Delsarte–Yudin bounds for 69 axes on ℝP² with the Yukawa repulsion exp(−12r)/r

N = 69 undirected axes in ℝ³ act as classical particles. Two at an angle θ have the distance r = sin θ. The energy E sums exp(−12r)/r over all 2346 pairs, and E₀ is its minimum.

Bounds are rounded outwards (lower ones down, upper ones up). Gaps come from the printed bounds, and shares of the gap are rounded so that they add up.

Write exp(−12r)/r as f(t), with t = cos²θ. The zonal polynomials of ℝP² are P₁ = (3t − 1)/2, P₂ = (35t² − 30t + 3)/8, P₃ = (231t³ − 315t² + 105t − 5)/16, P₄ = (6435t⁴ − 12012t³ + 6930t² − 1260t + 35)/128, P₅ = (46189t⁵ − 109395t⁴ + 90090t³ − 30030t² + 3465t − 63)/256, … By the addition theorem, each structure factor S_k = 1 + (2/69) Σ_pairs P_k(t) is a sum of squares. For h = Σ c_k P_k,
E = 2380.5 c₀ − 34.5 h(1) + Σ_pairs (f − h) + 34.5 Σ_(k≥1) c_k S_k,
so E₀ ≥ 2380.5 c₀ − 34.5 h(1) if h ≤ f and c₁, c₂, … ≥ 0.

Where should h touch f? The uniform moments are ⟨t^j⟩ = 1/3, 1/5, 1/7, 1/9, 1/11, 1/13, 1/15, 1/17, 1/19, … If S₁ to S_m vanished, a particle's 68 partners would have Σ t^j = 69⟨t^j⟩ − 1 = 22, 64/5, 62/7, 20/3, 58/11, 56/13, 18/5, 52/17, 50/19, … up to j = m. Rule m, the Gauss or Radau quadrature for these sums, puts w partners at each root t of a polynomial. As f's derivatives are nonnegative, its Hermite interpolant there is an h ≤ f. Each has c_k ≥ 0, and proves E₀ ≥ 34.5 Σ w f. The last column is the rule's own 1 + Σ w P_(m+1)(t), which no real configuration can make negative. The table skips some m, and its entries are calculated from the unrounded t and w.
m | polynomial | t (w) | f(t) | lower bound | S_(m+1)
1 | 34t − 11 | 11/34 (68) | 6.288×10⁻⁵ | 0.1 | −25
2 | t(55t − 32) | 0 (30.19), 0.582 (37.81) | 6.144×10⁻⁶, 0.0006594 | 0.8 | −20
3 | 735t² − 610t + 59 | 0.112 (44.25), 0.718 (23.75) | 1.300×10⁻⁵, 0.003223 | 2.6 | −17
4 | t(1239t² − 1330t + 275) | 0 (19.27), 0.280 (32.44), 0.794 (16.29) | 6.144×10⁻⁶, 4.444×10⁻⁵, 0.009478 | 5.37 | −15
7 | 87945t⁴ − 156156t³ + 85470t² − 14700t + 385 | 0.032 (24.29), 0.260 (21.05), 0.600 (15.07), 0.883 (7.58) | 7.564×10⁻⁶, 3.835×10⁻⁵, 0.0008036, 0.04823 | 13.07 | −8.6
8 | t(133705t⁴ − 265980t³ + 174174t² − 41580t + 2625) | 0 (10.94), 0.097 (20.72), 0.348 (17.39), 0.652 (12.37), 0.893 (6.58) | 6.144×10⁻⁶, 1.174×10⁻⁵, 7.672×10⁻⁵, 0.001423, 0.05983 | 14.248 | −5.9
9 | 184756t⁵ − 401115t⁴ + 300300t³ − 90090t² + 9240t − 147 | 0.019 (19.05), 0.165 (17.52), 0.410 (14.63), 0.680 (10.69), 0.897 (6.11) | 6.971×10⁻⁶, 1.888×10⁻⁵, 0.0001292, 0.001998, 0.06608 | 14.738 | −1.7
10 | t(205751t⁵ − 461890t⁴ + 364650t³ − 120120t² + 15015t − 462) | 0 (7.06), 0.045 (15.3), 0.192 (15.58), 0.426 (13.69), 0.685 (10.34), 0.897 (6.04) | 6.144×10⁻⁶, 8.246×10⁻⁶, 2.298×10⁻⁵, 0.0001480, 0.002126, 0.06697 | 14.796 | 8.2
At m = 11, the rule has a root outside (0, 1). Rule 10 has S₁₂ = 5.8, S₁₃ = −8.2, S₁₄ = 4.2, S₁₅ = −2.0, S₁₆ = 1.9.

For an explicit h of degree 4, round the nodes to 0, 0.3, 0.3, 0.8, 0.8 (doubled where h is tangent). Calculated unrounded and shown to 5 decimals, f's divided differences are
order 0: 0.00001, 0.00005, 0.00005, 0.01044, 0.01044
order 1: 0.00015, 0.00041, 0.02078, 0.16621
order 2: 0.00086, 0.04074, 0.29086
order 3: 0.04985, 0.50024
order 4: 0.56299
h = 0.00001 + 0.00015t + 0.00086t(t − 0.3) + 0.04985t(t − 0.3)² + 0.56299t(t − 0.3)²(t − 0.8)
= 0.00001 − 0.03615t + 0.29185t² − 0.73833t³ + 0.56299t⁴
= 0.0034 + 0.01855 P₁ + 0.02555 P₂ + 0.02165 P₃ + 0.0112 P₄.
Here f − h = t(t − 0.3)²(t − 0.8)² f⁽⁵⁾(ξ)/120 ≥ 0, h(1) = 0.0804 and E₀ ≥ 5.3.

Rule 10 violates S₁₃ ≥ 0. Linear programs go further, with h ≤ f proved in interval arithmetic.
degree | k > 10 held at S_k ≈ 0 | nearest shells t (w) with w ≥ 0.01, uncertified | lower bound | next S_k ≤ −0.002 (k ≤ 30) | seconds
13 | 13 | 0.433 (12.89), 0.687 (10.21), 0.898 (6.02) | 14.806 | S₁₄ = −6.1 | 0.1
14 | 13, 14 | 0.463 (8.8), 0.689 (9.93), 0.898 (6) | 14.818 | S₁₅ = −4.7 | 0.1
15 | 12, 13, 14, 15 | 0.539 (4.06), 0.695 (9.18), 0.898 (5.96) | 14.844 | S₁₆ = −3.9 | 0.1
16 | 12, 13, 14, 15, 16 | 0.6 (4.16), 0.705 (7.68), 0.898 (5.92) | 14.870 | S₁₇ = −2.9 | 0.1
30 | 12, 13, 14, 15, 16, 17, 18, 21, 24, 25, 26, 27, 28 | 0.637 (5.6), 0.718 (5.57), 0.899 (5.88) | 14.887 | – | 0.2

The best of 1000 numerical descents has, numerically, the point group D3d, 15 kinds of site and the Delaunay coordinations 5 (×6), 6 (×63), with t from 9×10⁻⁵ to 0.913. Its verified energy gives 14.887 ≤ E₀ ≤ 15.169. Relative to the upper bound, the gap is 99% at degree 1, 95% at 2, 83% at 3, 65% at 4, 14% at 7, 6.1% at 8, 2.8% at 9, 2.5% at 10, 2.4% at 13, 2.3% at 14, 2.1% at 15, 2.0% at 16 and 1.9% at 30.

Of the remaining gap of 0.282, Σ (f − h) supplies 54.2% (all shares are uncertified, and from unrounded values). Here the trial's pairs are assigned to the relaxed optimum's nearest shell in t, for the first 7 of 12:
r | partners, relaxed | partners, trial | share of gap
0.318 | 5.88 | 5.91 | 52.0%
0.531 | 5.57 | 6.17 | 2.1%
0.602 | 5.60 | 5.04 | 0.1%
0.706 | 0.28 | 1.48 | under 0.1%
0.756 | 10.4 | 9.57 | under 0.1%
0.823 | 4.68 | 4 | under 0.1%
0.887 | 2.75 | 4 | under 0.1%
The S_k supply 45.8%, with 18.6% from those that the next table leaves out. Forbidding P_k at degree 30 adds the last column to the relative gap. A 0 means zero within the solvers' tolerance.
k | c_k | relaxed S_k | trial S_k | share of gap | loss
1 | 0.0667 | 0 | 0.00012 | 0.1% | 98%
2 | 0.0996 | 0 | 0.00062 | 0.8% | 96%
8 | 0.0126 | 0 | 0.055 | 8.4% | 10%
9 | 0.00347 | 0 | 0.099 | 4.2% | 3.5%
10 | 0 | 0.58 | 1.2 | 0% | 0
11 | 0 | 8.7 | 7.0 | 0% | 0
12 | 0.00126 | 0 | 0.44 | 6.8% | 0.26%
13 | 0.00225 | 0 | 0.25 | 6.9% | 0.38%

No slack term can exceed the gap, so a ground state has every r ≥ 0.18 (by interval bounds on the last f − h; the trial's least is 0.294) and S₁ ≤ 0.282/(34.5c₁) ≤ 0.13.